How much do the electrons of Ra³⁺ repel?

The radium ion Ra³⁺ has 85 electrons and a fixed nucleus, with H = Σᵢ(−½∇ᵢ² − 88/rᵢ) + W (continuum, nonrelativistic, atomic units), where W sums 1/rᵢⱼ over 3570 pairs. Bound ⟨W⟩ and ⟨Σ1/rᵢ⟩ in an exact ground state, of energy E.

Bounds are rounded outwards (lower ones down, upper ones up). The gap and percentages come from the printed numbers.

The Hartree–Fock determinant [Xe] 4f¹⁴ 5d¹⁰ 6s² 6p⁵ ²P° gives E ≤ −23092. So for any number t, a lower bound L on H + tW gives, in the ground state, t⟨W⟩ ≥ L − E ≥ L + 23092. Smearing the 85 electrons to Gaussians of width s lowers their repulsion, and their difference from a screening charge (charges q shaped like exp(−r²/a²)) has a positive Coulomb energy. Dropping that square gives Onsager's inequality W ≥ Σᵢu(rᵢ) − D, with u(r) = maxₛ[Σq erf(r/√(a² + s²))/r − 1/(√(2π)s)] and D = ΣΣqq′/√(π(a² + a′²)). That leaves independent electrons, whose lowest levels we add up. At t = 0, (q, a) = (3.9, 0.025), (15.6, 0.091), (37.6, 0.29), (26.4, 0.9) gives D ≤ 8864.22 (the unrounded sum of self-energies near 243, 1067, 1945, 309 and cross terms near 727, 568, 129, 2178, 514, 1185). At a few radii, with one term for each Gaussian and the smeared electron's self-energy last, adding the terms as rounded:

r | best s | u(r) | screened charge 88 − ru
0.01 | 0.013 | 150 + 191 + 146 + 33 − 31 = 489 | 83.1
0.03 | 0.017 | 109 + 184 + 146 + 33 − 23 = 449 | 74.5
0.1 | 0.036 | 39.0 + 132.8 + 139.7 + 32.9 − 11.1 = 333.3 | 54.7
0.3 | 0.086 | 13.0 + 52.0 + 105.2 + 31.8 − 4.6 = 197.4 | 28.8
1 | 0.31 | 3.90 + 15.60 + 37.57 + 22.77 − 1.29 = 78.55 | 9.5
3 | 1.2 | 1.30 + 5.20 + 12.53 + 8.76 − 0.33 = 27.46 | 5.6

Lower bounds on the filled levels of −½∇² − 88/r + u are 1s² −3397.37, 2s² −589.40, 2p⁶ −571.13, 3s² −148.83, 3p⁶ −139.59, 3d¹⁰ −121.85, 4s² −37.94, 4p⁶ −33.66, 4d¹⁰ −25.59, 4f¹⁴ −14.47, 5s² −9.29, 5p⁶ −7.65, 5d¹⁰ −4.78, 6s² −2.61, 6p⁵ −2.15, so E ≥ −14618.59 − 8864.22 ≥ −23483. That gap, 391 or 1.7% of the upper bound's size, gets divided by t, so t can't be small, while a large t distorts the atom.

The ground state's kinetic energy is |E| (virial theorem), so rescaling it gives the sharper 2|E| − t⟨W⟩ ≤ 2√(|E||L|). As |E| − √(|E||L|) grows with |E| here, 23092 may stand for |E|. The table shows both versions.

t | L | ⟨W⟩, plain | ⟨W⟩, rescaled
−1 | −34848 | ≤ 11756 | ≤ 10551
−0.7 | −30873 | ≤ 11116 | ≤ 10311
−0.5 | −28480 | ≤ 10776 | ≤ 10212
−0.3 | −26303 | ≤ 10704 | ≤ 10356
−0.2 | −25300 | ≤ 11040 | ≤ 10789
−0.15 | −24820 | ≤ 11520 | ≤ 11313
−0.07 | −24086 | ≤ 14200 | ≤ 14051
0.07 | −22915 | ≥ 2528 | ≥ 2533
0.15 | −22313 | ≥ 5193 | ≥ 5237
0.2 | −21965 | ≥ 5635 | ≥ 5705
0.3 | −21327 | ≥ 5883 | ≥ 6000
0.5 | −20276 | ≥ 5632 | ≥ 5815
0.7 | −19425 | ≥ 5238 | ≥ 5464

At t = −0.5, with u and D multiplied by 0.5, (q, a) = (2.5, 0.019), (10.2, 0.064), (30.6, 0.17), (41.5, 0.42) gives 0.5D ≤ 6026.37 (the unrounded sum of self-energies near 65.6, 324, 1099, 818 and cross terms near 215, 252, 139, 969, 562, 1581) and, per electron, the lower bounds 1s² −3593.68, 2s² −742.55, 2p⁶ −732.36, 3s² −260.21, 3p⁶ −254.40, 3d¹⁰ −243.25, 4s² −117.94, 4p⁶ −114.74, 4d¹⁰ −108.64, 4f¹⁴ −100.08, 5s² −64.84, 5p⁶ −63.12, 5d¹⁰ −59.88, 5f⁷ −55.49, so H + tW ≥ −22453.41 − 6026.37 ≥ −28480. Hence ⟨W⟩ ≤ 2(23092 − √(23092 × 28480))/(−0.5) ≤ 10212.

At t = 0.3, with u and D multiplied by 1.3, (q, a) = (4.4, 0.027), (16.4, 0.1), (32.8, 0.34), (15.5, 1.1) gives 1.3D ≤ 8466.45 (the unrounded sum of self-energies near 372, 1395, 1641, 113 and cross terms near 1022, 621, 90.9, 2226, 338, 648) and, per electron, the lower bounds 1s² −3322.17, 2s² −538.60, 2p⁶ −515.90, 3s² −119.96, 3p⁶ −109.28, 3d¹⁰ −88.90, 4s² −22.20, 4p⁶ −17.84, 4d¹⁰ −9.88, 5s² −1.92, 5p⁶ −0.73, 31 at the edge of the continuum −0.01, so H + tW ≥ −12860.31 − 8466.45 ≥ −21327. Hence ⟨W⟩ ≥ 2(23092 − √(23092 × 21327))/0.3 ≥ 6000.

So 6000 ≤ ⟨W⟩ ≤ 10212, around the determinant's 8570. The width is 49% of that value and 11 times the energy gap, and rescaling removed 13% of the plain interval. The virial theorem also gives 88⟨Σ1/rᵢ⟩ = ⟨W⟩ + 2|E|, so ⟨Σ1/rᵢ⟩ is between (6000 + 46184)/88 ≥ 593 and (10212 + 46966)/88 ≤ 650. The determinant has 2 × 87.4 + 2 × 20.7 + 6 × 20.7 + 2 × 8.1 + 6 × 8.1 + 10 × 8.0 + 2 × 3.6 + 6 × 3.6 + 10 × 3.4 + 14 × 3.1 + 2 × 1.6 + 6 × 1.5 + 10 × 1.3 + 2 × 0.7 + 5 × 0.6 ≈ 621, subshell by subshell. The ratio of repulsion to nuclear attraction, ⟨W⟩/(⟨W⟩ + 2|E|), lies between 0.113 and 0.182.